Which solvable potential comes closest to a sum of two powers?

In the continuum in three dimensions, H = −∇² + V(r) (ħ = 1, mass ½), with V(r) = r^(3/2) − 1/√r. With n radial nodes, bound the levels (n = 0, ℓ = 1), (n = 1, ℓ = 0), (n = 0, ℓ = 2) and (n = 2, ℓ = 0) by pointwise comparison with solvable potentials. Errors, in brackets, are relative to the kinetic energy.

Bounds are rounded outwards (lower ones down, upper ones up). Errors and the gap come from the printed numbers.

Let U be V plus the centrifugal term. If U − W ≥ c everywhere, min–max puts each level above c plus W's level, and U − W ≤ c puts it below. Each c is proved in interval arithmetic, for rounded parameters. Only some of the forms tried are listed. On each side the last is the best, leaving aside any that barely improves on a simpler one. Errors are measured from the middle of the node count's interval.

For n = 0, ℓ = 1, U = r^(3/2) − 1/√r + 2/r², and a validated node count gives 3.4539 < E < 3.4540, with a kinetic energy near 1.94.
- The Coulomb form, W = s(s − 1)/r² − b/r, has the level −b²/(2n + 2s)². With s = 2 and b = 5.19: W = 2/r² − 5.19/r and U − W ≥ 4.474, tightest at r ≈ 1.6. Adding −(5.19/4)² ≈ −1.684 gives E ≥ 2.79 (34%).
- The Pöschl–Teller form, W = α²s(s − 1)/sinh²(αr) − α²b(b + 1) sech²(αr), has the level −α²(b − s − 2n)² if b > s + 2n. With α = 0.25, s = 1.9 and b = 13.6: W = 0.106875/sinh²(0.25r) − 12.41 sech²(0.25r) and U − W ≥ 11.9833, tightest at r ≈ 2.2. Adding −(0.25·11.7)² ≈ −8.5556 gives E ≥ 3.427 (1.4%).
- From below, the search found no gain from moving s away from 2 in the Coulomb form.
- The oscillator form, W = s(s − 1)/r² + b²r², has the level b(4n + 2s + 1). With s = 2 and b = 0.785: W = 2/r² + 0.616225r² and U − W ≤ −0.326, tightest at r ≈ 1.8. Adding 0.785·5 ≈ 3.925 gives E ≤ 3.60 (7.5%).
- The trigonometric Rosen–Morse form, W = s(s − 1)α²/sin²(αr) − bα cot(αr), has the level −b²/(2n + 2s)² + α²(n + s)² inside a wall at π/α. With α = 0.67, s = 2.55 and b = 4.88: W = 1.77427725/sin²(0.67r) − 3.2696 cot(0.67r) and U − W ≤ 1.5293, tightest at r ≈ 1.1 and 2.3. Adding 1.7085² − (4.88/5.1)² ≈ 2.0034 gives E ≤ 3.533 (4.1%).
- From above, the search found no gain from moving s away from 2 in the oscillator form.
The gap is 5.5%. This is how far the two best curves lie from U:
r | 0.67 | 1.1 | 1.7 | 2.3 | 3
probability inside r | 2% | 15% | 53% | 85% | 98%
Pöschl–Teller, below | 0.093 | 0.009 | 0.014 | 0.001 | 0.103
trigonometric Rosen–Morse, above | 0.381 | 0.002 | 0.032 | 0.001 | 0.390

For n = 1, ℓ = 0, U = r^(3/2) − 1/√r, and a validated node count gives 4.769 < E < 4.770, with a kinetic energy near 2.51.
- Pöschl–Teller, with α = 0.27, s = 0.9 and b = 12.5: W = −0.006561/sinh²(0.27r) − 12.301875 sech²(0.27r) and U − W ≥ 11.372, tightest at r ≈ 0.47 and 2.6. Adding −(0.27·9.6)² ≈ −6.718 gives E ≥ 4.65 (4.8%).
- Trigonometric Rosen–Morse, with α = 0.73, s = 1.54 and b = 3.52: W = 0.44315964/sin²(0.73r) − 2.5696 cot(0.73r) and U − W ≤ 2.219, tightest at r ≈ 0.55 and 2.7. Adding 1.8542² − (3.52/5.08)² ≈ 2.958 gives E ≤ 5.18 (16%).
- Oscillator, with s = 1 and b = 0.737: W = 0.543169r² and U − W ≤ −0.039, tightest at r ≈ 2.2. Adding 0.737·7 ≈ 5.159 gives E ≤ 5.12 (14%).

For n = 0, ℓ = 2, U = r^(3/2) − 1/√r + 6/r², and a validated node count gives 4.9982 < E < 4.9983, with a kinetic energy near 2.55.
- Coulomb, with s = 3 and b = 9.12: W = 6/r² − 9.12/r and U − W ≥ 6.681, tightest at r ≈ 2.0. Adding −(9.12/6)² ≈ −2.310 gives E ≥ 4.37 (25%).
- Pöschl–Teller, with α = 0.19, s = 2.89 and b = 21.9: W = 0.19718181/sinh²(0.19r) − 18.104511 sech²(0.19r) and U − W ≥ 18.0304, tightest at r ≈ 1.3 and 2.7. Adding −(0.19·19.01)² ≈ −13.0458 gives E ≥ 4.984 (0.56%).
- Oscillator, with s = 3 and b = 0.738: W = 6/r² + 0.544644r² and U − W ≤ −0.046, tightest at r ≈ 2.2. Adding 0.738·7 ≈ 5.166 gives E ≤ 5.12 (4.8%).
- Trigonometric Rosen–Morse, with α = 0.54, s = 3.74 and b = 8.02: W = 2.98820016/sin²(0.54r) − 4.3308 cot(0.54r) and U − W ≤ 2.1164, tightest at r ≈ 1.4 and 2.6. Adding 2.0196² − (8.02/7.48)² ≈ 2.9292 gives E ≤ 5.046 (1.9%).

For n = 2, ℓ = 0, U = r^(3/2) − 1/√r, and a validated node count gives 7.493 < E < 7.494, with a kinetic energy near 3.63.
- Pöschl–Teller, with α = 0.21, s = 0.91 and b = 19.6: W = −0.00361179/sinh²(0.21r) − 17.805816 sech²(0.21r) and U − W ≥ 16.843, tightest at r ≈ 0.43 and 3.4. Adding −(0.21·14.69)² ≈ −9.517 gives E ≥ 7.32 (4.8%).
- Trigonometric Rosen–Morse, with α = 0.59, s = 1.79 and b = 5.38: W = 0.49224821/sin²(0.59r) − 3.1742 cot(0.59r) and U − W ≤ 3.669, tightest at r ≈ 0.59 and 3.5. Adding 2.2361² − (5.38/7.58)² ≈ 4.496 gives E ≤ 8.17 (19%).
- Oscillator, with s = 1 and b = 0.68: W = 0.4624r² and U − W ≤ 0.464, tightest at r ≈ 2.9. Adding 0.68·11 ≈ 7.480 gives E ≤ 7.95 (13%).

By these comparisons, the step from (n = 0, ℓ = 1) up to (n = 1, ℓ = 0) is between 1.11 and 1.70, which proves their order.